How low can the lattice energy of rigid-ion BaFCl be, over all crystal structures?

Ions are modelled as classical hard spheres with central point charges: Ba²⁺ of radius 1.4 Å, F⁻ of radius 1.35 Å and Cl⁻ of radius 1.8 Å. Two ions that don't overlap have the energy Z_i Z_j/r, with r in Å, so the unit is e²/(4πε₀ Å), about 14.4 eV. The radii only define a model, which needn't reproduce a real compound. Bound E₀, the infimum of the Ewald energy per formula unit over all periodic arrangements with the composition BaFCl, at any density and with any cell.

Bounds are rounded outwards (lower ones down, upper ones up), and the separate crystals' energies up. Gaps come from the printed bounds, as does the final percentage saved, which is rounded up.

Onsager spreads each charge over its ion's surface. By Newton's theorem no pair energy changes, and the total with the self-energies Z²/(2R) is a nonnegative field energy. So E₀ ≥ −(4/1.4 + 1/1.35 + 1/1.8)/2 ≈ −(2.8571 + 0.7407 + 0.5556)/2 ≥ −2.077. Shells of like sign may overlap, since that only lowers their repulsion. So the cations' shells can grow by δ if the anions' shrink by δ. The best δ solves 4/(1.4 + δ)² = 1/(1.35 − δ)² + 1/(1.8 − δ)², and δ = 0.31 gives E₀ ≥ −(4/1.71 + 1/1.04 + 1/1.49)/2 ≈ −(2.3392 + 0.9615 + 0.6711)/2 ≥ −1.986.

The contact distances are Ba–Ba 2.8, Ba–F 2.75, Ba–Cl 3.2, F–F 2.7, F–Cl 3.15, Cl–Cl 3.6, and the radius ratios are 1.04 and 0.78. Each structure type (or its antitype) below has its free parameters tuned within a range and is shrunk until ions touch. Only the nearest shells are listed.
type | F around Ba | Cl around Ba | touching, to 0.5% | volume (Å³) | E, at most
PbFCl (c/a = 1.78) | 4 at 2.75, 8 at 5.10 | 5 at 3.20, 1 at 4.44 | Ba–F, Ba–Cl | 70.6 | −1.7108
half-Heusler | 4 at 3.20, 12 at 6.13 | 4 at 3.20, 12 at 6.13 | Ba–Cl | 101 | −1.5746
The first is P4/nmm (origin choice 1) with a = 4.299 and c/a = 1.777, Ba at (0, 1/2, 0.225), F at (0, 0, 0), Cl at (0, 1/2, 0.644). Separate crystals, (1/2) BaF₂ (fluorite type, −1.8322 each) + (1/2) BaCl₂ (fluorite type, −1.5746 each), give −1.7034.
The PbFCl type lies 0.2752 above the better smearing bound. No shells overlap in it, so all of that is field energy.

More generally, replace each pair energy by a smooth h_ij(r) that is no larger beyond contact. If the matrix of Fourier transforms ĥ_ij(k) is positive semidefinite, the sum of h over all pairs and self-pairs is a sum of squares over k, so E₀ ≥ −[h_BaBa(0) + h_FF(0) + h_ClCl(0)]/2. A semidefinite program takes h_ij as a Gaussian-smoothed pair energy plus a polynomial in r² times a Gaussian, and interval arithmetic verifies it. Its dual is the relaxed optimum, a set of neighbour shells (uncertified, and counted only above 0.02 neighbours) that no crystal need have. Gaps are relative to the best lattice energy found.
method | F touching Ba | Cl touching Ba | h_BaBa(0), h_FF(0), h_ClCl(0) | lower bound | gap | seconds (per Gaussian width)
ionic radii | – | – | 2.857, 0.741, 0.556 | −2.077 | 21% | –
shifted radii | – | – | 2.339, 0.962, 0.671 | −1.986 | 16% | –
degree 3 | 7.28 | 4.56 | 2.260, 0.816, 0.594 | −1.835 | 7.3% | 1.2
degree 7 | 6.68 | 4.39 | 2.1451, 0.8407, 0.5864 | −1.7861 | 4.4% | 2.0
degree 15 | 6.42 | 4.33 | 2.1415, 0.8369, 0.5844 | −1.7814 | 4.1% | 3.8
degree 23 | 6.42 | 4.33 | 2.1410, 0.8371, 0.5844 | −1.7813 | 4.1% | 6.9
So −1.7813 ≤ E₀ ≤ −1.7108.

nearest shells | relaxed optimum | PbFCl type
Ba around Ba | 12.2 at 4.29, 7.08 at 6.22 | 4 at 4.30, 4 at 4.59
F around Ba | 6.42 at 2.75, 15.1 at 5.17 | 4 at 2.75, 8 at 5.10
Cl around Ba | 4.33 at 3.20, 9.62 at 5.73 | 5 at 3.20, 1 at 4.44
F around F | 5.21 at 2.75, 12.9 at 4.54 | 4 at 3.04, 4 at 4.30
Cl around F | 5.81 at 3.37, 8.68 at 5.08 | 4 at 3.47, 4 at 5.37
Cl around Cl | 0.28 at 4.00, 6.42 at 5.67 | 4 at 3.75, 4 at 4.30
Without the hard cores between like charges, the gap grows by less than a hundredth of itself.

So forming BaFCl from the separate crystals above can save at most 4.6% of their lattice energy.